Is there a gap in a weighted Motzkin chain?

Each site of an infinite chain has the states |0⟩, |u⟩, |d⟩, and H = Σhᵢ, where hᵢ acts on 2 consecutive sites as P₁ + P₂ + P₃ + P₄, with orthogonal projectors on
P₁: |0u⟩ − 2|u0⟩
P₂: |d0⟩ − 2|0d⟩
P₃: |00⟩ − 4|ud⟩
P₄: |du⟩
Bound Δ, the infimum of the positive spectrum over all finite defects and domain walls between zero-energy states.

All bounds are rounded outwards (lower ones down, upper ones up). The percentage width comes from the printed bounds, as does the percentage after “at least”, which is rounded down.

The moves conserve the count N(u) − N(d). Up to period 3, the repeating patterns on which no term acts are u and d.

Upper bounds. H maps a finite defect in such patterns only to other shapes and positions of it, and any positive level among these is at least Δ (z is the Bloch phase per step, tried at ±1). A search of hundreds of defects for low levels gave these examples:
- …ddd uuu… cannot move. On it H = 1.
- …uuu 0 uuu… only hops, in steps of 1. On it 5H = 5 − 2z − 2z⁻¹. At z = 1 this is 1/5.
- …ddd 0d0uu0 uuu… reaches more than 1000 shapes. Keeping 3, 10, 40, 200, 1000 of them, always adding the narrowest neighbour (widths up to 6, 6, 6, 8, 12), and minimizing ⟨H²⟩/⟨H⟩, which ignores zero modes, gives Δ ≤ 1.49, 0.627, 0.277, 0.0793, 0.0714.

On 3 sites, h₁+h₂ splits the strings on which it acts into connected classes:
000 0ud u0d ud0: [[10,−20,0,−20], [−20,97,−34,0], [0,−34,136,−34], [−20,0,−34,97]]/85, eigenvalues 0, 73/85, 97/85, 2
00u 0u0 u00 uud udu (and 1 more with this spectrum): [[22,−34,0,0,−20], [−34,85,−34,0,0], [0,−34,73,−20,0], [0,0,−20,80,0], [−20,0,0,0,165]]/85, characteristic polynomial (x − 1)(7225x⁴ − 28900x³ + 34969x² − 12138x + 256), eigenvalues 0.0225, 0.548, 1, 1.45, …
0uu u0u uu0 (and 1 more with this spectrum): [[1,−2,0], [−2,5,−2], [0,−2,4]]/5, eigenvalues 0, 3/5, 7/5
0du d0u du0: [[9,−2,0], [−2,2,−2], [0,−2,9]]/5, eigenvalues 1/5, 9/5, 2
duu (and 1 more with this spectrum): 1

Lower bounds. Let εₘ be the least nonzero level of m consecutive terms with open ends. Terms more than 1 apart commute, so their products are ≥ 0, and ‖h‖ ≤ 1. Squaring the block and adding its translates, as Knabe did, then gives Δ ≥ (mεₘ − 1)/(m − 1), which no length below makes positive. More flexibly, a semidefinite program makes Σᵢⱼhᵢhⱼ/(m − |i − j|) − γΣhᵢ/m + Y⊗1 − 1⊗Y ≥ 0 on the block, where Y acts on the excited states of m − 1 terms, within each class of strings that they connect. Over all translates Y cancels and only distant products are missing, so H² ≥ γH and Δ ≥ γ.
m | largest matrix | εₘ ≥ | in the class of | unknowns in Y | γ | seconds
2 | 5 | 0.0225 | 00u | 4 | fails (≈ −0.95) | 0.03
3 | 12 | 0.00205 | 0000 | 50 | fails (≈ −0.13) | 0.06
4 | 30 | 0.00472 | 00000 | 371 | 0.00314 | 0.3
5 | 76 | 0.00743 | 000000 | 2625 | 0.0198 | 9
6 | 196 | 0.0101 | 0000000 | – | not run | 0.4

What mattered at m = 4. Each version of that inequality is limited by a worst block state (uncertified), whose products at distance 0, 1, … add up to about the best γ, in units of its energy.
version | % of its energy in the leading parts of h | products by distance | γ
Y = 0 | P₃: 49.8, P₄: 49.0, P₁: 0.6, P₂: 0.6 | 1.000, −1.304, ≈0, ≈0 | none
no products beyond distance 1 | P₄: 50, P₃: 40, P₁: 5, P₂: 5 | 1.000, −1.409 | none
full | P₄: 59, P₃: 35, P₁: 3, P₂: 3 | 1.0000, −1.2600, 0.2491, 0.0141 | 0.00314

So 0.0198 ≤ Δ ≤ 0.0714, a width of 72% of the upper bound. The level ε₆ ≤ 0.0102, with 4, 19, 27, 27, 19, 4% of its energy on successive terms, lies at least 48% below Δ: the ends put it inside the bulk gap.